BeB⁸⁺ at a bond length of 4, lowest π state: from a local energy fitted at a few configurations to a proof

An electron moves around two fixed nuclei on the z axis: A, of charge 5, at z = −2, and B, of charge 4, at z = 2. The boron nucleus is A, not B. The electron's distances are a from A and b from B. E is the lowest level with angular momentum 1 about the z axis. In atomic units, without the constant Coulomb energy between A and B,
  H = −∇²/2 + V, with V = −5/a − 4/b.
A large variational calculation gives E ≈ −4.11764 (computed), and the continuum for this symmetry starts at 0. The task is to prove a lower bound without a basis set.

The configurations are |a − b| ≤ 4 ≤ a + b. Let c = (a² + b² − 16)/(2ab), the cosine of the angle between the directions to A and B. The lowest state is unique and has no nodes beyond those that its symmetry forces, so it is χ times a function of a and b, where χ = x + iy. As ∇²χ = 0, ∇²(χf) = χΔf, where Δf = ∇²f + 2∇χ·∇f/χ. Then
  |∇a|² = 1, |∇b|² = 1, ∇a·∇b = c, Δa = 4/a, Δb = 4/b.

The local energy of φ = χ exp(−S) is
  W = Hφ/φ = V + ΔS/2 − |∇S|²/2.
For any state ψ of this form, integration by parts gives ⟨ψ|H − W|ψ⟩ = ∫|∇ψ − ψ∇φ/φ|²/2 ≥ 0, so E ≥ inf W (Barta's inequality). Here S must be finite inside the region. It may have cusps, but no kink across a surface, which would add a delta function to W. It is easy to choose the coefficients that maximize the lowest W on a sample of configurations, but that proves nothing, since the optimum tends to push W down wherever it is not sampled. So minimize W numerically to find a counterexample, a simple configuration where W is lower, add it to the sample, and optimize again. The coefficients are rounded one at a time, optimizing the rest again. Rounding can lower W a little. The final bound is a round number just below inf W, and its gap to E comes from the printed numbers. Where W can diverge, the constraint is that its leading coefficient is not negative. Limits are for ε → 0⁺.

Take S = αa + βb + γ ln(6 − a + b) + δ(a − b)³, for which
  W = (2α − 5)/a + 6δ(a − b)²/a + 2(β − 2)/b − 6δ(a − b)²/b + 6δ(a − b) − 6δc(a − b) − 2γ/(a(6 − a + b)) + 2γ/(b(6 − a + b)) − γ/(6 − a + b)² + γc/(6 − a + b)² − (α + 3δ(a − b)² − γ/(6 − a + b))²/2 − (β − 3δ(a − b)² + γ/(6 − a + b))²/2 − c(α + 3δ(a − b)² − γ/(6 − a + b))(β − 3δ(a − b)² + γ/(6 − a + b)).
The last two terms of S were picked by scanning about 25 simple ones, with constants sized from the variational wave function. That scan already optimized S over all configurations, and proved E ≥ −4.152 with
  S = 3.422a − 0.83b + 8 ln(6 − a + b) − 0.0022(a − b)³.
Here the coefficients are found again from a sample, and the known optimum's gap to E sets how finely to round, and when to stop.

Begin with a sample of typical configurations, drawn at random from the variational wave function and moved to the nearest points of a coarse grid:
  a = 1, b = 3.5 (on the side of A): W ≈ −6.14286 + 2α + 0.571429β − 0.187346γ + 5.89286δ − (0.707107α − 0.277792β − 0.11587γ + 18.4669δ)² − (0.650255β + 0.0765006γ − 12.1923δ)²
  a = 1.25, b = 4.75 (on the side of A): W ≈ −4.8421 + 1.6α + 0.42105β − 0.1276γ + 36.695δ − (0.70711α + 0.48381β − 0.023505γ + 8.2062δ)² − (0.51568β + 0.054282γ − 18.951δ)²
  a = 0.75, b = 3.75 (on the side of A): W = −0.5α² + 11αβ/45 + 56αγ/405 − 33.6αδ − 0.5β² − 56βγ/405 + 33.6βδ − 56γ²/3645 + 112γδ/15 − 907.2δ² + 8α/3 + 8β/15 − 184γ/729 + 35.2δ − 116/15
  a = 1.25, b = 3.75 (on the side of A): W ≈ −5.06667 + 1.6α + 0.533333β − 0.139885γ + 4.4δ − (0.707107α − 0.0282843β − 0.0865166γ + 13.7886δ)² − (0.706541β + 0.0831225γ − 13.2476δ)²
  a = 0.6, b = 3.6 (on the side of A): W ≈ −9.44444 + 3.33333α + 0.555556β − 0.328647γ + 45.8333δ − (0.707107α − 0.438668β − 0.127308γ + 30.9359δ)² − (0.55459β + 0.0616211γ − 14.9739δ)²

Round 1. The best coefficients for the sample are about δ = 0.14, γ = −297, β = 36.576 and α = −34.982, and the lowest W in it is then −3.574. That is above the computed E, so W must be lower somewhere else.
A counterexample is a = 4 + ε, b = ε (at B), where
  εW → 2β + γ − 96δ − 4.
With these coefficients that is −240, so W → −∞. Add it to the sample.

Round 2. The best coefficients for the sample are about δ = −0.054, γ = 2.2, β = −1.656 and α = 3.37, and the lowest W in it is then −3.674. That is above the computed E, so W must be lower somewhere else.
A counterexample is a = ε, b = 4 + ε (at A), where
  εW → 2α − γ/5 + 96δ − 5.
With these coefficients that is −3.9, so W → −∞. Add it to the sample.

Round 3. The best coefficients for the sample are about δ = −0.00094, γ = 4.8, β = −0.43 and α = 3.026, and the lowest W in it is then −4.112. That is above the computed E, so W must be lower somewhere else.
A counterexample is a = 3.95, b = 0.05 (between A and B, on the side of B), where
  W ≈ −81.266 + 0.50633α + 40β + 18.353γ − 1755.3δ − (0.70711α − 0.70711β − 0.67344γ + 64.531δ)².
With these coefficients that is −7.91. Add it to the sample.

Round 4. The best coefficients for the sample are about δ = −0.0011, γ = 5.1, β = −0.467 and α = 3.063, and the lowest W in it is then −4.113. That is above the computed E, so W must be lower somewhere else.
A counterexample is a = 3.85, b = 0.15 (between A and B, on the side of B), where
  W ≈ −27.965 + 0.51948α + 13.333β + 5.1932γ − 481.86δ − (0.70711α − 0.70711β − 0.61488γ + 58.082δ)².
With these coefficients that is −6.08. Add it to the sample.

Round 5. The best coefficients for the sample are about δ = −0.00144, γ = 5.8, β = −0.552 and α = 3.1494, and the lowest W in it is then −4.114. That is above the computed E, so W must be lower somewhere else.
A counterexample is a = 3.7, b = 0.3 (between A and B, on the side of B), where
  W ≈ −14.6847 + 0.540541α + 6.66667β + 2.06034γ − 171.654δ − (0.707107α − 0.707107β − 0.543928γ + 49.0449δ)².
With these coefficients that is −4.835. Add it to the sample.

Round 6. The best coefficients for the sample are about δ = −0.00194, γ = 6.8, β = −0.6743 and α = 3.2732, and the lowest W in it is then −4.116. That is above the computed E, so W must be lower somewhere else.
A counterexample is a = 0.03, b = 4.03 (on the axis, on the side of A), where
  W = −α²/2 − αβ − β²/2 + 200α/3 + 200β/403 − 8000γ/1209 + 1280000δ/403 − 202700/1209.
With these coefficients that is −4.315. Add it to the sample.

Round 7. The best coefficients for the sample are about δ = −0.0019, γ = 6.8, β = −0.674 and α = 3.275, and the lowest W in it is then −4.118.
A counterexample is a = 0.2, b = 4.2 (on the axis, on the side of A), where
  W = −α²/2 − αβ − β²/2 + 10α + 10β/21 − 20γ/21 + 3200δ/7 − 545/21.
With these coefficients that is −4.251. Add it to the sample.

Round 8. The best coefficients for the sample are about δ = −0.0014, γ = 6.7, β = −0.649 and α = 3.256, and the lowest W in it is then −4.125.
A counterexample is a = 3.8, b = 0.6 (on the side of B), where
  W ≈ −7.9825 + 0.52632α + 3.3333β + 0.84139γ − 61.979δ − (0.70711α − 0.18608β − 0.319γ + 27.439δ)² − (0.68218β + 0.24364γ − 20.957δ)².
With these coefficients that is −4.255. Add it to the sample.

Round 9. The best coefficients for the sample are about δ = −0.0018, γ = 7.5, β = −0.747 and α = 3.355, and the lowest W in it is then −4.127.
A counterexample is a = 0.5, b = 4.5 (on the axis, on the side of A), where
  W = −α²/2 − αβ − β²/2 + 4α + 4β/9 − 16γ/45 + 512δ/3 − 98/9.
With these coefficients that is −4.176. Add it to the sample.

Round 10. The best coefficients for the sample are about δ = −0.0013, γ = 7.33, β = −0.715 and α = 3.33, and the lowest W in it is then −4.135.
A counterexample is a = 4.1, b = 0.9 (on the side of B), where
  W ≈ −5.664 + 0.4878α + 2.222β + 0.5199γ − 38.3δ − (0.7071α + 0.1552β − 0.1971γ + 16.95δ)² − (0.6899β + 0.2464γ − 21.19δ)².
With these coefficients that is −4.168. Add it to the sample.

Round 11. The best coefficients for the sample are about δ = −0.0016, γ = 8, β = −0.796 and α = 3.41, and the lowest W in it is then −4.137.
A counterexample is a = 1, b = 4 (on the side of A), where
  W ≈ −6 + 2α + 0.5β − 0.1775γ + 24.75δ − (0.7071α + 0.08839β − 0.06875γ + 16.71δ)² − (0.7016β + 0.07795γ − 18.94δ)².
With these coefficients that is −4.159. Add it to the sample.

Round 12. The best coefficients for the sample are about δ = −0.0024, γ = 8, β = −0.843 and α = 3.428, and the lowest W in it is then −4.147.
A counterexample is a = 3.92, b = 0.78 (on the side of B), where
  W ≈ −6.4037 + 0.5102α + 2.5641β + 0.59539γ − 41.834δ − (0.70711α − 0.0029139β − 0.24826γ + 21.002δ)² − (0.7071β + 0.24724γ − 20.915δ)².
With these coefficients that is −4.155. Add it to the sample.

Round 13. The best coefficients for the sample are about δ = −0.002, γ = 7.9, β = −0.814 and α = 3.4, and the lowest W in it is then −4.148.
A counterexample is a = 0.7, b = 4 (on the side of A), where
  W ≈ −8.1429 + 2.8571α + 0.5β − 0.26401γ + 58.94δ − (0.70711α + 0.061872β − 0.06938γ + 21.08δ)² − (0.70439β + 0.075741γ − 23.013δ)².
With these coefficients that is −4.154. Add it to the sample.

Round 14. The best coefficients for the sample are about δ = −0.0022, γ = 8, β = −0.83 and α = 3.424, and the lowest W in it is then −4.149.
No configuration is much lower now. With S = 3.424a − 0.83b + 8 ln(6 − a + b) − 0.0022(a − b)³, the inequality W ≥ −4.152, with its denominators cleared, was verified rigorously for all configurations by Bernstein subdivision. That proves E ≥ −4.152, which leaves a gap of 0.034 to the computed E. This bound is the same as the one that the scan had already proved. Without rounding, the lowest W in the sample could reach −4.149 (computed). So no coefficients can give more than about that, and the rest of the gap needs more terms.